An electron around a charged core in a spherical shell with a Robin wall: local-energy bounds

In effective atomic units, H = −½∇² − 1/r acts in the 3D continuum region 3 < r < 6, with ψ = 0 at r = 3 and ∂ψ/∂r = −ψ at r = 6. Bound E, the lowest level with ℓ = 1, from both sides. Levels are counted within that sector.

Bounds, including intermediate ones, are rounded outwards (lower ones down, upper ones up). Gaps and shortfalls come from the printed numbers.

Since −1/r ≥ −1/3, and the lowest level without it is at least 0.3593, E ≥ 0.02596.

Put r = 3 + 3x and write the radial function as f(x)/r. On 0 < x < 1,
  Hf = [−(1 + 2x + x²)f″ − (4 + 6x)f]/(18 + 36x + 18x²).
The boundary conditions are f(0) = 0 and f′(1) = −(5/2)f(1). If f > 0 inside, E lies between the extremes of the local energy e = Hf/f (Barta). For e to stay finite, f needs f″(0) = 0.

For f = a₀ + a₁x + a₂x² + a₃x³ that means a₀ = 0, a₂ = 0 and 5a₀ + 7a₁ + 9a₂ + 11a₃ = 0, so f = 11x − 7x³ = x(11 − 7x²). Then e = (−1 + 9x + 35x² + 21x³)/(99 + 198x + 36x² − 126x³ − 63x⁴), which is least at x = 0 and greatest at x = 1, so −1/99 ≤ E ≤ 4/9.

Degree 4 allows:
  f = x(7 − 8x² + 3x³) = 7x − 8x³ + 3x⁴,
  f′ = 7 − 24x² + 12x³,
  f″ = −48x + 36x²,
  (18 + 36x + 18x²)·Hf = 20x + 18x² + 8x³ − 18x⁵,
  e = (10 + 9x + 4x² − 9x⁴)/(63 + 126x − 9x² − 117x³ − 18x⁴ + 27x⁵).
Expand both polynomials in x^j(1 − x)^(5 − j):
j | numerator | denominator | ratio
0 | 10 | 63 | 0.1587
1 | 59 | 441 | 0.1338
2 | 140 | 1125 | 0.1244
3 | 166 | 1242 | 0.1337
4 | 89 | 540 | 0.1648
5 | 14 | 72 | 0.1944
The denominators are positive, so f has no other zero and e is a weighted mean of the ratios. Rows 2 and 5, rounded outwards, prove 0.1244 ≤ E ≤ 0.1945.

Degree 7 does better:
  f = x(619 − 691x² + 103x³ + 230x⁴ − 104x⁵ + 13x⁶) = 619x − 691x³ + 103x⁴ + 230x⁵ − 104x⁶ + 13x⁷,
  f′ = 619 − 2073x² + 412x³ + 1150x⁴ − 624x⁵ + 91x⁶,
  f″ = −4146x + 1236x² + 4600x³ − 3120x⁴ + 546x⁵,
  (18 + 36x + 18x²)·Hf = 1670x + 3342x² − 162x³ − 3582x⁴ − 444x⁵ + 1064x⁶ + 26x⁷ − 78x⁸,
  e = (835 + 1671x − 81x² − 1791x³ − 222x⁴ + 532x⁵ + 13x⁶ − 39x⁷)/(5571 + 11142x − 648x² − 11511x³ − 2295x⁴ + 4131x⁵ + 315x⁶ − 702x⁷ + 117x⁸).
Expand both polynomials in x^j(1 − x)^(8 − j):
j | numerator | denominator | ratio
0 | 835 | 5571 | 0.149883
1 | 8351 | 55710 | 0.149901
2 | 34996 | 233334 | 0.149982
3 | 79574 | 530559 | 0.149981
4 | 106543 | 710370 | 0.149982
5 | 85359 | 568827 | 0.150061
6 | 39623 | 264078 | 0.150043
7 | 9631 | 64260 | 0.149876
8 | 918 | 6120 | 0.150000
Rows 7 and 5, rounded outwards, prove 0.149875 ≤ E ≤ 0.150062. Subdivision sharpens that to 0.149883 ≤ E ≤ 0.150011, with e least at x = 0.

The next level in the sector is Δ ≈ 1.16 higher. Polynomials fitted to flatten e about a numerical solution's energy, checked exactly, give:
degree | lower | upper | gap/Δ | seconds
5 | 0.141 | 0.159 | 0.016 | 0.008
7 | 0.149982 | 0.149995 | 1.1e-5 | 0.01
9 | 0.1499875 | 0.1499900 | 2.2e-6 | 0.01
11 | 0.149988678 | 0.149988767 | 7.7e-8 | 0.02

At E ≈ 0.1500 the eigenfunction's series begins x − 1.12x³ + 0.167x⁴ + 0.374x⁵, and f/619 begins x − 1.12x³ + 0.166x⁴ + 0.372x⁵. The printed f of degree 7 has ⟨r⟩ ≈ 4.847, against 4.847 for the eigenfunction (both uncertified). Its bounds are 1.1e-4 Δ apart, while its mean energy agrees with E to 1e-8 Δ. The comparison bound falls short of the best upper bound by 0.11 Δ (potential's minimum).

The sector's lowest level of H + gr² is concave in g, with slope ⟨r²⟩. Local-energy bounds put it above 0.173847 at g = 0.001, above 0.126068 at g = −0.001 and below 0.149989 at g = 0. The two chords give 23.858 ≤ ⟨r²⟩ ≤ 23.921.